Free energy of the Ising antiferromagnet on the square lattice

The infinite square lattice has a site at each integer (x,y). Bonds join sites that differ by (1,0) or (0,1). Each site has a spin + or −, and δᵢⱼ is 1 for equal spins and 0 otherwise. The Boltzmann weight has a factor (3/5)^δᵢⱼ for each bond. Up to a shift of the energy's zero, that is H = −ΣJσᵢσⱼ with βJ = −0.255. Z sums these weights on a box of N sites with free boundaries. Bound p = lim (ln Z)/N, which is −βf per site.

Bounds are rounded outwards (lower ones down, upper ones up). Gaps and percentages come from the printed numbers, unless stated otherwise.

Take the uniform product state. By Gibbs–Bogoliubov, p is at least any state's entropy plus its mean log weight, here ln 2 + ln(3/5), so p ≥ 0.1823.

Order the sites by y, then x, and write the weight as a product of one factor W per site, which depends on that site and on a few earlier ones, its shield. Summing over the last site turns its W into a number R(shield), and so on backwards, so each site multiplies Z by between min R and max R. Moving a positive factor from some sites in one W to their translates in another leaves p unchanged, and can make R more even. Site 0 is the origin, and its shield is the first k of 1, 2, … = (−1,0), (0,−1), (1,−1), (2,−1), (3,−1), (−2,0), (4,−1), (−3,0), (5,−1), (−4,0), (6,−1), (−5,0), (7,−1). Shield states are listed up to reversing all spins.

With nothing moved, only the sites that interact with site 0 matter.
W = (3/5)^(δ₀₁ + δ₀₂), so R(++) = 9/25 + 1 = 34/25, R(+−) = 2×3/5 = 6/5.
Hence 6/5 ≤ e^p ≤ 34/25, and 0.182 ≤ p ≤ 0.308.

At k = 3, move factors from 1,2 to 0,3 and 2,3 to 1,0.
W = (3/5)^(δ₀₁ + δ₀₂) · (8/7)^(δ₀₃ − δ₁₂) · (30/31)^(δ₀₁ − δ₂₃), so R(+++) = 0.360 + 0.904 = 1.264, R(++−) = 0.305 + 1 = 1.305, R(+−+) = 0.664 + 0.600 = 1.264, R(+−−) = 0.600 + 0.709 = 1.309.
Hence, rounding outwards, 1.263 ≤ e^p ≤ 1.309, and 0.233 ≤ p ≤ 0.270.

At k = 4, move factors from 1,2 to 0,3; 1,3 to 0,4 and 2,3 to 1,0.
W = (3/5)^(δ₀₁ + δ₀₂) · (8/7)^(δ₀₃ − δ₁₂) · (35/36)^(δ₀₄ − δ₁₃) · (26/27)^(δ₀₁ − δ₂₃), so R(++++) = 1.295, R(+++−) = 1.279, R(++−+) = 1.295, R(++−−) = 0.3033 + 0.9722 ≈ 1.276, R(+−++) = 1.277, R(+−+−) = 1.279, R(+−−+) = 0.583 + 0.712 = 1.295, R(+−−−) = 1.292.
Hence, rounding outwards, 1.275 ≤ e^p ≤ 1.296, and 0.242 ≤ p ≤ 0.260.

At k = 6, move factors from 1,2 to 0,3; 1,3 to 0,4; 1,4 to 0,5; 2,3 to 1,0 and 2,4 to 6,0.
W = (3/5)^(δ₀₁ + δ₀₂) · (49/43)^(δ₀₃ − δ₁₂) · (33/34)^(δ₀₄ − δ₁₃) · (139/138)^(δ₀₅ − δ₁₄) · (29/30)^(δ₀₁ − δ₂₃) · (119/118)^(δ₀₆ − δ₂₄). The 32 sums run from R(+−+−−−) = 0.6752 + 0.6043 ≈ 1.280 to R(+++−−−) = 0.371 + 0.922 = 1.293.
Hence, rounding outwards, 1.279 ≤ e^p ≤ 1.294, and 0.246 ≤ p ≤ 0.258.

Next, arbitrary moved factors are optimized for each side separately, the lower one by a local search. The upper bound is then the Markov entropy decomposition, which replaces the entropy per site by that of a site given its shield. Gaps are relative to Δ = p − 0.1823, the gain over uniformly random states, which is 0.0690 at the midpoint of the best bounds.
k | shield states | p ≥ | p ≤ | gap/Δ | time
2 | 2 | 0.182 | 0.308 | 183% | 0.07 s
3 | 4 | 0.234 | 0.267 | 48% | 0.09 s
4 | 8 | 0.2466 | 0.2559 | 13% | 0.09 s
5 | 16 | 0.2478 | 0.2557 | 11% | 0.09 s
7 | 64 | 0.2502 | 0.2525 | 3.3% | 0.1 s
9 | 256 | 0.25100 | 0.25168 | 0.99% | 0.2 s
11 | 1,024 | 0.25123 | 0.25145 | 0.32% | 0.9 s
13 | 4,096 | 0.251302 | 0.251373 | 0.10% | 16 s

Adding (1,−1) at k = 3 divides the gap by 3.8, while adding (3,−1) at k = 5 removes 15% of it. The table's lower bounds first beat the product state's at k = 3. The Bethe approximation, 0.2469, lies 6.4% of Δ below the best lower bound. At k = 9, the upper bound is 0.308 with nothing moved, no better with one-site factors, 0.25177 with pairs, no better with triples and 0.25168 with four-site factors, as with all factors. Leaving one site that doesn't interact with site 0 out of the k = 9 shield raises the unrounded upper bound by these shares of Δ: (1,−1) 52%, (2,−1) 16%, (3,−1) 5.8%, (−2,0) 5.7%, (4,−1) 1.4%, (−3,0) 1.1%, (5,−1) 0.13%.

The local distribution that attains the k = 13 upper bound has, uncertified, ⟨δᵢⱼ⟩ = 0.357, against 0.500 in the product state. With the weight (3/5)^(δᵢⱼ) changed to w^(δᵢⱼ), w = 10/17 gives p ≤ 0.237388 and w = 153/250 gives p ≤ 0.265634. As p is convex in ln w, with slope 2⟨δᵢⱼ⟩, chords to p ≥ 0.251302 prove 0.351 ≤ ⟨δᵢⱼ⟩ ≤ 0.362, averaged over bonds. For the entropy s = p − 2⟨δᵢⱼ⟩ ln(3/5) that means 0.609 ≤ s ≤ 0.622, out of ln 2 = 0.693.